Ground-state positivity for an Ising model with transverse fields on some sites on an open chain of five sites

Each site has a spin ½ with Pauli matrices X, Y, Z, and a string is a product of these. Without a trial state, bound ⟨O⟩ from below in every ground state, for
  (a) H = 2Z₁Z₂ + 2Z₂Z₃ + 2Z₃Z₄ + 2Z₄Z₅ − X₁ − 3X₂
    O = X₂
  (b) H = −Z₁Z₂ − 2Z₂Z₃ − 2Z₃Z₄ − Z₄Z₅ − 2X₃ − 3X₄ − X₅
    O = Z₄Z₅
  (c) H = 3Z₁Z₂ + 3Z₂Z₃ + 2Z₃Z₄ + 3Z₄Z₅ − X₁ − X₂ − 4X₃
    O = X₃
  (d) H = Z₁Z₂ + Z₂Z₃ + Z₃Z₄ + Z₄Z₅ − X₁ − 2X₂ − X₃
    O = X₃

Lower bounds are rounded down. Percentages come from the rounded numbers as printed.

(a) No operator A can lower a ground state's energy E₀, so ⟨A†[H, A]⟩ = ⟨A†(H − E₀)A⟩ ≥ 0. Write Re for the Hermitian part. Squares have nonnegative means in any state. A commutator with H has mean 0 in any eigenstate. Take
  A₁ = 5Z₂ − 3iY₂
    [H, A₁] = −12Z₁X₂ − 12X₂Z₃ + 30iY₂ − 18Z₂
    Re(A₁†[H, A₁]) = −180 − 36Z₁Z₂ − 36Z₂Z₃ + 204X₂
  A₂ = 3X₂ + 2Z₁Z₂ − 2iZ₁Y₂ − iY₂Z₃
    A₂†A₂ = 18 + 12Z₁Z₂ + 6Z₂Z₃ − 8X₂ − 4Z₁X₂Z₃ + 4Z₁Z₃
  i[H, Y₂Z₃]/2 = 2Z₁X₂Z₃ + 2X₂ + 3Z₂Z₃, whose mean is 0
Let W = Re(A₁†[H, A₁]) + 3A₂†A₂ + 6(i[H, Y₂Z₃]/2), and compare it with O term by term:
operator | coefficient in W | in 192·O
X₂ | 204 + 3·(−8) + 6·2 = 192 | 192
Z₁Z₂ | −36 + 3·12 = 0 | 0
Z₂Z₃ | −36 + 3·6 + 6·3 = 0 | 0
Z₁X₂Z₃ | 3·(−4) + 6·2 = 0 | 0
Z₁Z₃ | 3·4 = 12 | 0
1 | −180 + 3·18 = −126 | 0
So 192·O = W + 126 − 12Z₁Z₃. As ⟨W⟩ ≥ 0 and no string's mean exceeds 1 in size, ⟨O⟩ ≥ (126 − 12)/192 = 19/32 ≥ 0.5937.

Numerically (uncertified) the least mean is 0.663, of which the bound proves 90%.

(b) Take
  A₁ = 4X₅ + iZ₄Y₅
    [H, A₁] = −8iZ₄Y₅ − 2X₅ − 6Y₄Y₅ + 2Z₄Z₅
    Re(A₁†[H, A₁]) = −16 + 34Z₄Z₅ + 6X₄ + 2X₅
  A₂ = 3 − 3X₄ − iZ₄Y₅
    A₂†A₂ = 19 − 18X₄ + 6Y₄Y₅
  i[H, Y₄Z₅]/2 = −2Z₃X₄Z₅ − X₄ + 3Z₄Z₅ − Y₄Y₅, whose mean is 0
  i[H, Z₄Y₅]/2 = −X₅ − 3Y₄Y₅ + Z₄Z₅, whose mean is 0
Let W = 28Re(A₁†[H, A₁]) + 6A₂†A₂ − (i[H, Y₄Z₅]/2) + 12(i[H, Z₄Y₅]/2):
operator | in W | in 961·O
Z₄Z₅ | 28·34 − 3 + 12 = 961 | 961
X₄ | 28·6 + 6·(−18) + 1 = 61 | 0
X₅ | 28·2 + 12·(−1) = 44 | 0
Y₄Y₅ | 6·6 + 1 + 12·(−3) = 1 | 0
Z₃X₄Z₅ | 2 | 0
1 | 28·(−16) + 6·19 = −334 | 0
So 961·O = W + 334 − 61X₄ − 44X₅ − Y₄Y₅ − 2Z₃X₄Z₅. Thus ⟨O⟩ ≥ (334 − 61 − 44 − 1 − 2)/961 = 226/961 ≥ 0.2351.

Numerically the least mean is 0.354, of which the bound proves 66%.

(c) Take
  A₁ = 5Y₃ + 10iZ₃ − iZ₂X₃
    [H, A₁] = −30iZ₂X₃ − 74Y₃ − 20iX₃Z₄ + 4Z₂Y₃Z₄ + 2Y₂X₃ − 40iZ₃
    Re(A₁†[H, A₁]) = −740 − 76Z₂Z₃ − 104Z₃Z₄ + 40Z₂Z₄ + 2X₂ + 940X₃ − 40Z₂X₃Z₄ + 20Y₂Y₃
  i[H, Z₂Y₃]/2 = 3X₃ + 2Z₂X₃Z₄ − Y₂Y₃ + 4Z₂Z₃, whose mean is 0
  i[H, Y₃Z₄]/2 = 3Z₂X₃Z₄ + 2X₃ + 4Z₃Z₄, whose mean is 0
Let W = Re(A₁†[H, A₁]) + 19(i[H, Z₂Y₃]/2) + (i[H, Y₃Z₄]/2):
operator | in W | in 999·O
X₃ | 940 + 19·3 + 2 = 999 | 999
Z₂Z₃ | −76 + 19·4 = 0 | 0
Z₃Z₄ | −104 + 4 = −100 | 0
Z₂Z₄ | 40 | 0
X₂ | 2 | 0
Z₂X₃Z₄ | −40 + 19·2 + 3 = 1 | 0
Y₂Y₃ | 20 + 19·(−1) = 1 | 0
1 | −740 | 0
So 999·O = W + 740 + 100Z₃Z₄ − 40Z₂Z₄ − 2X₂ − Z₂X₃Z₄ − Y₂Y₃. Thus ⟨O⟩ ≥ (740 − 100 − 40 − 2 − 1 − 1)/999 = 596/999 ≥ 0.5965.

Numerically the least mean is 0.637, of which the bound proves 94%.

(d) Take
  A₁ = 7Z₃ − 3iY₃
    [H, A₁] = −6Z₂X₃ − 6X₃Z₄ + 14iY₃ − 6Z₃
    Re(A₁†[H, A₁]) = −84 − 18Z₂Z₃ − 18Z₃Z₄ + 116X₃
  A₂ = 9X₃ + 4Z₃Z₄ − 6iZ₂Y₃ − 3iY₃Z₄
    A₂†A₂ = 142 + 108Z₂Z₃ + 54Z₃Z₄ − 48Z₂X₃Z₄ − 24X₃ + 36Z₂Z₄
  i[H, Y₃Z₄]/2 = Z₂X₃Z₄ + X₃ + Z₃Z₄, whose mean is 0
Let W = 6Re(A₁†[H, A₁]) + A₂†A₂ + 48(i[H, Y₃Z₄]/2):
operator | in W | in 720·O
X₃ | 6·116 − 24 + 48 = 720 | 720
Z₂Z₃ | 6·(−18) + 108 = 0 | 0
Z₃Z₄ | 6·(−18) + 54 + 48 = −6 | 0
Z₂X₃Z₄ | −48 + 48 = 0 | 0
Z₂Z₄ | 36 | 0
1 | 6·(−84) + 142 = −362 | 0
So 720·O = W + 362 + 6Z₃Z₄ − 36Z₂Z₄. Thus ⟨O⟩ ≥ (362 − 6 − 36)/720 = 4/9 ≥ 0.4444.

Numerically the least mean is 0.625, of which the bound proves 71%.